Exactly solvable pieces for the spin-5/2 Heisenberg model on a modulated body-centred cubic lattice, J = (1/2, −2/3, −1)

Spins 5/2 sit on an infinite body-centred cubic lattice with a periodic pattern of couplings. Its 3D cell has two sites (A, B), and A(1,0,0) is A shifted by (1,0,0) cells. Each cell's eight bonds form three symmetry classes:
class 1, J₁ = 1/2: A–A(1,0,0), A–A(0,1,0) (making sheets)
class 2, J₂ = −2/3: A–B, A–B(0,0,−1), A–B(1,1,0), A–B(1,1,−1) (making sheets)
class 3, J₃ = −1: B–B(1,0,0), B–B(0,1,0) (making sheets)
H = Σ J Sᵢ·Sⱼ counts each bond once, with ħ = 1. Bound the ground-state energy per site, e.

Decimal bounds are rounded outwards (lower ones down, upper ones up). Gaps and percentages come from the printed numbers.

Let cₖ be the mean of ⟨S·S⟩ over class k. The classes have 1, 2 and 1 bonds per site, so e = (1/2)c₁ − (4/3)c₂ − c₃. An operator inequality on a small piece, averaged over its symmetry copies, constrains c₁, c₂ and c₃ in any state. Minimizing e under such constraints gives a lower bound. A piece's sites are numbered as listed, and a sum of spins shares its letter with its quantum number.

Single bonds allow −35/4 ≤ c₁, c₂, c₃ ≤ 25/4, so e ≥ −455/24, with the optimum c = (−35/4, 25/4, 25/4).

Stars.
(a) On the four-arm star {A, A(1,0,0), A(−1,0,0), A(0,1,0), A(0,−1,0)}, K = S₂+S₃+S₄+S₅ and T = S₁+K give S₁·K = (1/2)T(T+1) − (1/2)K(K+1) − 35/8, with minimum −55/2 at (K, T) = (10, 15/2) (next −25 at (9, 13/2), then −45/2 at (8, 11/2)). Its four bonds of class 1 give 4c₁ ≥ −55/2, which the last optimum's −35 violates.
By c₂ ≤ 25/4, c₃ ≤ 25/4 and (a), e = (4/3)(−c₂) + (−c₃) + (1/8)(4c₁) ≥ −25/3 − 25/4 − 55/16 = −865/48, now at c = (−55/8, 25/4, 25/4).

Complete multipartite pieces.
(b) On the square {A, A(1,1,0), A(1,0,0), A(0,1,0)} (opposite corners first), K = S₁+S₂, L = S₃+S₄ and T = K+L give K·L = (1/2)T(T+1) − (1/2)L(L+1) − (1/2)K(K+1), with minimum −30 at (K, L, T) = (5, 5, 0) (next −29 at (5, 5, 1)). Its four bonds of class 1 give 4c₁ ≥ −30, which the last optimum's −55/2 satisfies.
They gain nothing, as c = (−55/8, 25/4, 25/4) still satisfies all 12 inequalities kept for these pieces. The others aren't listed here.

Trial states give upper bounds.
Put all spins up. Then 0 of 2, 0 of 4 and 0 of 2 bonds are antiparallel, so c = (25/4, 25/4, 25/4) and e ≤ −275/24 < −11.4583.

Each row keeps the pieces above it, except in the last column. Gaps run from the exact fractions above to the −275/24 of the collinear state, relative to its magnitude.
pieces added | inequalities kept for these pieces (the strongest for each left side) | e ≥ | gap | e ≥ from these and single bonds
single bonds | 6 | −18.9584 | 65% | −18.9584
stars | 13 | −18.0209 | 57% | −18.0209
complete multipartite pieces | 12 | −18.0209 | 57% | −18.3334
The last column also rests on:
  for complete multipartite pieces, e = (4/3)(−c₂) + (−c₃) + (1/8)(4c₁) ≥ −25/3 − 25/4 − 15/4 = −55/3
Of the inequalities kept in all rows together, 23 aren't printed above, as no bound in the table needs them.

So −18.0209 ≤ e ≤ −11.4583. The collinear state leaves slack 0 in c₂ ≤ 25/4, 0 in c₃ ≤ 25/4 and 105/2 in (a). Multiplied by 4/3, 1 and 1/8, that is 0%, 0% and 100% of the gap of 105/16. With e ≤ −275/24, the inequalities above force c₁ ≥ −6.875; c₂ ≥ 1.328; c₃ ≥ −0.313.